Building the Kantorovich potential of three electrons on 10 sites of a diamond lattice

A finite lattice model has three electrons, at most one per site. With coordinates in units of 1/√3, the sites are A (2,2,0), B (1,1,1), C (5,1,1), D (2,0,2), E (0,2,2), F (4,2,2), G (3,1,3), H (5,3,3), J (4,0,4), K (5,1,5). The softened Coulomb pair energy 300/√(r² + 4) is rounded to w = 134, 116, 108, 98, 93, 87, 83, 78, 76 at squared distances r² = 1, 8/3, 11/3, 16/3, 19/3, 8, 9, 32/3, 35/3. The mean occupations are ρ = A 0.2, B 0.2, C 0.4, D 0.2, E 0.2, F 0.8, G 0.4, H 0.2, J 0.2, K 0.2. A plan is a mixture of configurations (lists of occupied sites) with these means, and V is the least mean repulsion of any plan. No quantum state with these occupations has less.

The pair energies are
    B   C   D   E   F   G   H   J   K
A 134 108 116 116 116 108  93  87  76
B      98 134 134 108 116  87  93  78
C         108  83 134 116 116 108  98
D             116 116 134  93 116  93
E                  98 108  83  87  76
F                     134 134 116 108
G                         116 134 116
H                             108 116
J                                 134

Given any potential u on the sites, call a configuration's repulsion minus its sum of u its net energy. If c is the lowest of the 120 net energies, averaging gives V ≥ c + Σ u_i ρ_i. Start from the Fermi–Amaldi potential, 2/3 of Σ_{j≠i} w_ij ρ_j, rounded: u = A 202, B 203, C 198, D 215, E 185, F 178, G 213, H 211, J 210, K 191. The lowest is BHJ, with c = 288 − 203 − 211 − 210 = −336, so V ≥ −336 + 590.2 = 254.2.

If every lowest configuration has at most k electrons in a set S, but ρ(S) > k, raising u on S by δ gains δ(ρ(S) − k), until a fuller configuration ties. Each step scans many sets for an S with a large gain. It lists the configurations that are lowest, then one that ties with them soonest and its present net energy.
1. S = F has ρ = 0.8 but gets none from BHJ. BFK has 1 there, at 294 − 203 − 178 − 191 = −278, so δ = 58. Now u = (202, 203, 198, 215, 185, 236, 213, 211, 210, 191), c = −336, V ≥ 300.6.
2. S = CFG has ρ = 1.6 but gets at most 1 from BFK, BHJ. CEF has 2 there, at 315 − 198 − 185 − 236 = −304, so δ = 32. Now u = (202, 203, 230, 215, 185, 268, 245, 211, 210, 191), c = −368, V ≥ 319.8.
3. S = ACDGHJK has ρ = 1.8 but gets 1 from BFK, CEF. AFJ has 2 there, at 319 − 202 − 268 − 210 = −361, so δ = 7. Now u = (209, 203, 237, 222, 185, 268, 252, 218, 217, 198), c = −375, V ≥ 325.4.
4. S = H has ρ = 0.2 but gets none from AFJ, AFK, BFK, CEF. DFH has 1 there, at 343 − 222 − 268 − 218 = −365, so δ = 10. Now u = (209, 203, 237, 222, 185, 268, 252, 228, 217, 198), c = −375, V ≥ 327.4.
5. S = G has ρ = 0.4 but gets none from AFJ, AFK, BFK, CEF, DFH. CFG has 1 there, at 384 − 237 − 268 − 252 = −373, so δ = 2. Now u = (209, 203, 237, 222, 185, 268, 254, 228, 217, 198), c = −375, V ≥ 328.2.
6. S = BDEGJ has ρ = 1.2 but gets at most 1 from AFJ, AFK, BFK, CEF, CFG, DFH. BFJ has 2 there, at 317 − 203 − 268 − 217 = −371, so δ = 4. Now u = (209, 207, 237, 226, 189, 268, 258, 228, 221, 198), c = −379, V ≥ 329.
7. S = DEGJK has ρ = 1.2 but gets 1 from AFJ, BFJ, BFK, CEF, CFG, DFH. CEG has 2 there, at 307 − 237 − 189 − 258 = −377, so δ = 2. Now u = (209, 207, 237, 228, 191, 268, 260, 228, 223, 200), c = −381, V ≥ 329.4.

The lowest configurations can now be mixed into ρ, and such a plan attains the bound:
probability | configuration | repulsion | sum of u
0.2 | AFJ | 116 + 87 + 116 = 319 | 700
0.2 | BFK | 108 + 78 + 108 = 294 | 675
0.2 | CEG | 83 + 116 + 108 = 307 | 688
0.2 | CFG | 134 + 116 + 134 = 384 | 765
0.2 | DFH | 116 + 93 + 134 = 343 | 724
Hence V = 0.2·319 + 0.2·294 + 0.2·307 + 0.2·384 + 0.2·343 = 329.4, which is 113.16 below the mean field, Σ_{i<j} w_ij ρ_i ρ_j = 442.56. Relative to that 113.16, the gap was 66% initially, 8.5% after step 2, 1.8% after step 4 and 0.35% after step 6.

An error in the potential leaves the bound valid, at this price:
change | a lowest configuration | change in c | change in Σ u_i ρ_i | loss
u_F + 5 | AFJ | −5 | 4 | 1
u_F − 5 | CEG | 0 | −4 | 4
u_G + 5 | CEG | −5 | 2 | 3
u_G − 5 | AFJ | 0 | −2 | 2
u_B + 5 | BFJ | −5 | 1 | 4
u_B − 5 | AFJ | 0 | −1 | 1
u_E + 5 | CEF | −5 | 1 | 4
u_E − 5 | AFJ | 0 | −1 | 1